Supersymmetric fermions on a graph of five sites and five bonds

Spinless fermions may not occupy both ends of a bond, and the bonds are 1–2, 2–3, 2–4, 2–5, 4–5. Pᵢ projects on the states with all neighbours of i empty, and H = Σᵢ λᵢ²Pᵢ + Σ λᵢλⱼ(Pᵢc†ᵢcⱼPⱼ + h.c.), the second sum over bonds. Find the lowest eigenvalue E₀, and the particle numbers N at which it occurs, for
  (a) λ = (3, 2, 3, 3, 3)
  (b) λ = (1, 1, 1, 1, 1)
  (c) λ = (1, 2, 1, 1, 1)
  (d) λ = (1, 1, 1, 3, 1)

(a) Q = Σ λᵢcᵢPᵢ has Q² = 0 and QQ† + Q†Q = H. So H ≥ 0, and Q pairs every state of positive energy with one of the other parity. Counting configurations by N gives Witten's index 1 − 5 + 5 − 2 = −1, so E₀ = 0. With kets listing the occupied sites, created in ascending order, Q|i⟩ = λᵢ|∅⟩ and
  Q|13⟩ = −3|1⟩ + 3|3⟩; Q|14⟩ = −3|1⟩ + 3|4⟩; Q|15⟩ = −3|1⟩ + 3|5⟩; Q|34⟩ = −3|3⟩ + 3|4⟩; Q|35⟩ = −3|3⟩ + 3|5⟩
  Q|134⟩ = 3|13⟩ − 3|14⟩ + 3|34⟩; Q|135⟩ = 3|13⟩ − 3|15⟩ + 3|35⟩
On N = 1 to 3, Q has the ranks 1, 3, 2, whatever the λ, as rescaling each ket by the product of its λᵢ shows. A sector has as many zero-energy states as configurations, minus the ranks of Q into it and out of it. At N = 1 the number of zero-energy states is 5 − 1 − 3 = 1, namely |1⟩ − 6|2⟩ + |3⟩ + |4⟩ + |5⟩. On that state Q gives the coefficients 3 − 12 + 3 + 3 + 3 on |∅⟩, and Q† gives −3 + 3 on |13⟩, −3 + 3 on |14⟩, −3 + 3 on |15⟩, −3 + 3 on |34⟩, −3 + 3 on |35⟩. All these sums vanish. So E₀ = 0, and it occurs only at N = 1.

(b) Now
  Q|13⟩ = −|1⟩ + |3⟩; Q|14⟩ = −|1⟩ + |4⟩; Q|15⟩ = −|1⟩ + |5⟩; Q|34⟩ = −|3⟩ + |4⟩; Q|35⟩ = −|3⟩ + |5⟩
  Q|134⟩ = |13⟩ − |14⟩ + |34⟩; Q|135⟩ = |13⟩ − |15⟩ + |35⟩
On N = 1 to 3, Q has the ranks 1, 3, 2. At N = 1 the number of zero-energy states is 5 − 1 − 3 = 1, namely |1⟩ − 4|2⟩ + |3⟩ + |4⟩ + |5⟩. On that state Q gives the coefficients 1 − 4 + 1 + 1 + 1 on |∅⟩, and Q† gives −1 + 1 on |13⟩, −1 + 1 on |14⟩, −1 + 1 on |15⟩, −1 + 1 on |34⟩, −1 + 1 on |35⟩. All these sums vanish. So E₀ = 0, and it occurs only at N = 1.

(c) Now
  Q|13⟩ = −|1⟩ + |3⟩; Q|14⟩ = −|1⟩ + |4⟩; Q|15⟩ = −|1⟩ + |5⟩; Q|34⟩ = −|3⟩ + |4⟩; Q|35⟩ = −|3⟩ + |5⟩
  Q|134⟩ = |13⟩ − |14⟩ + |34⟩; Q|135⟩ = |13⟩ − |15⟩ + |35⟩
On N = 1 to 3, Q has the ranks 1, 3, 2. At N = 1 the number of zero-energy states is 5 − 1 − 3 = 1, namely |1⟩ − 2|2⟩ + |3⟩ + |4⟩ + |5⟩. On that state Q gives the coefficients 1 − 4 + 1 + 1 + 1 on |∅⟩, and Q† gives −1 + 1 on |13⟩, −1 + 1 on |14⟩, −1 + 1 on |15⟩, −1 + 1 on |34⟩, −1 + 1 on |35⟩. All these sums vanish. So E₀ = 0, and it occurs only at N = 1.

(d) Now
  Q|13⟩ = −|1⟩ + |3⟩; Q|14⟩ = −3|1⟩ + |4⟩; Q|15⟩ = −|1⟩ + |5⟩; Q|34⟩ = −3|3⟩ + |4⟩; Q|35⟩ = −|3⟩ + |5⟩
  Q|134⟩ = 3|13⟩ − |14⟩ + |34⟩; Q|135⟩ = |13⟩ − |15⟩ + |35⟩
On N = 1 to 3, Q has the ranks 1, 3, 2. At N = 1 the number of zero-energy states is 5 − 1 − 3 = 1, namely |1⟩ − 12|2⟩ + |3⟩ + 3|4⟩ + |5⟩. On that state Q gives the coefficients 1 − 12 + 1 + 9 + 1 on |∅⟩, and Q† gives −1 + 1 on |13⟩, −3 + 3 on |14⟩, −1 + 1 on |15⟩, −3 + 3 on |34⟩, −1 + 1 on |35⟩. All these sums vanish. So E₀ = 0, and it occurs only at N = 1.